Certifying the spin gap of the cation of indolizine in the Hubbard model

The neutral parent is C₈H₇N, with the SMILES c1ccn2cccc2c1. Its nine heavy atoms, numbered in that order, have one π orbital each, and the 10 bonds are 1–2–…–9, 1–9 and 4–8. The Hamiltonian is H = −t Σ hᵢⱼ + Σ εᵢnᵢ + U Σ nᵢ↑nᵢ↓, where hᵢⱼ = Σσ (c†ᵢσ cⱼσ + h.c.) hops along a bond. Here t = 1 and U = 2, so energies are in units of t. The site energy εᵢ is −2.5 on nitrogen 4, and 0 elsewhere.

For nine π electrons in this finite lattice model, E(S) is the lowest energy with total spin S. Which spin lies lowest, and by how much?

Bounds are rounded outwards (lower ones down, upper ones up). Gaps and percentages come from the rounded numbers.

The Hückel levels are −3.501, −1.626, −1.500, −0.932, −0.325, 0.738, 1.088, 1.597 and 1.962, so nine free electrons leave an open shell, with one in the orbital at −0.325. Atom by atom, the frontier orbital is (0.35, −0.21, −0.42, 0.07, 0.50, 0.09, −0.48, −0.25, 0.32) at −0.325. The table has the first four of the five possible spins.

S | multiplets | free electrons | E(S) ≤ (numerical eigenvector)
1/2 | 8,820 | −15.44 | −11.314
3/2 | 5,760 | −13.77 | −9.995
5/2 | 1,215 | −11.19 | −8.181
7/2 | 80 | −7.96 | −6.165

The trial states suggest Δ = E(3/2) − E(1/2) ≈ 1.319, but a positive lower bound on Δ needs a lower bound on E(3/2) above −11.314. We minimize ⟨H⟩ over moments for which ⟨A†B⟩ is a positive semidefinite matrix, and verify the dual solution in interval arithmetic. The sector enters as ⟨A†Z⟩ = 0 for Z = Σnᵢ − 9 and the total Sᶻ − S and S⁺, which annihilate a multiplet's top state. Rung 0 draws A and B from 1, cᵢσ, nᵢ, nᵢ↑nᵢ↓, cᵢ↑cᵢ↓ and the spins Sᵢ, and each later rung adds a family, all together with adjoints, spin-rotated images and i ↔ j.

rung | added | moments | seconds | E(1/2) ≥ | E(3/2) ≥ | Δ ≥ | Δ ≤
0 | – | 495 and 495 | 0.6 | −14.439 | −12.684 | −1.370 | 4.444
1 | nᵢ↓cᵢ↑ on the 9 atoms | 711 and 711 | 0.9 | −11.710 | −10.552 | 0.762 | 1.715
2 | Sᶻᵢcⱼ↑ + S⁻ᵢcⱼ↓ on the 10 bonds | 1644 and 1644 | 7.5 | −11.490 | −10.253 | 1.061 | 1.495
3 | nᵢcⱼ↑ on the 10 bonds | 3102 and 3102 | 40 | −11.463 | −10.203 | 1.111 | 1.468
4 | c†ᵢσ cⱼσ′ and cᵢσ cⱼσ′ on the 10 bonds | 4287 and 4287 | 79 | −11.460 | −10.198 | 1.116 | 1.465

Rung 1 is the first to prove Δ > 0, and the last bracket is 26% as wide as the expected gap. For the other spins, rung 1 without the condition on S⁺ gives E(S) ≥ −8.705 for all S ≥ 5/2. So the ground state is a doublet, and these bounds put every other spin at least 1.116 higher. The differences of each rung's two lower bounds, 1.158, 1.237, 1.260 and 1.262 from rung 1 on, are only estimates. At rung 2, a rotation-invariant mixture with only ⟨S²⟩ ≥ 15/4 has 825 moments and gives E(3/2) ≥ −11.555, a loss of 1.302. Keeping Sᶻ = 3/2 but dropping the condition on S⁺ gives −10.254, a loss of 0.001.

Some uncertified moments at rung 4, beside the trial states', are:

moment | S = 1/2, optimum | S = 1/2, trial | S = 3/2, optimum | S = 3/2, trial
⟨Sᶻ₁⟩ | 0.059 | 0.065 | 0.138 | 0.096
⟨Sᶻ₂⟩ | 0.009 | −0.006 | 0.158 | 0.143
⟨Sᶻ₃⟩ | 0.093 | 0.098 | 0.271 | 0.344
⟨Sᶻ₄⟩ | −0.001 | −0.010 | 0.034 | 0.001
⟨Sᶻ₅⟩ | 0.159 | 0.188 | 0.232 | 0.237
⟨Sᶻ₆⟩ | −0.021 | −0.049 | 0.157 | 0.153
⟨Sᶻ₇⟩ | 0.135 | 0.162 | 0.150 | 0.111
⟨Sᶻ₈⟩ | 0.028 | 0.021 | 0.128 | 0.129
⟨h₁₂⟩ | 1.206 | 1.208 | 1.143 | 1.343
⟨h₁₉⟩ | 1.205 | 1.216 | 0.932 | 0.881
⟨h₂₃⟩ | 1.286 | 1.315 | 0.820 | 0.673
⟨h₃₄⟩ | 0.918 | 0.917 | 0.795 | 0.692
⟨h₄₅⟩ | 0.814 | 0.771 | 0.902 | 0.970
⟨h₄₈⟩ | 0.845 | 0.869 | 0.707 | 0.740
⟨h₅₆⟩ | 1.250 | 1.273 | 0.909 | 0.885
⟨h₆₇⟩ | 1.253 | 1.274 | 1.069 | 1.149
electrons per orbital at −1.626 | 1.942 | 1.948 | 1.864 | 1.925
electrons per orbital at −1.500 | 1.939 | 1.940 | 1.871 | 1.924
electrons per orbital at −0.932 | 1.852 | 1.932 | 1.127 | 1.024
electrons per orbital at −0.325 | 1.038 | 0.994 | 1.028 | 1.008
electrons per orbital at 0.738 | 0.096 | 0.056 | 0.717 | 0.841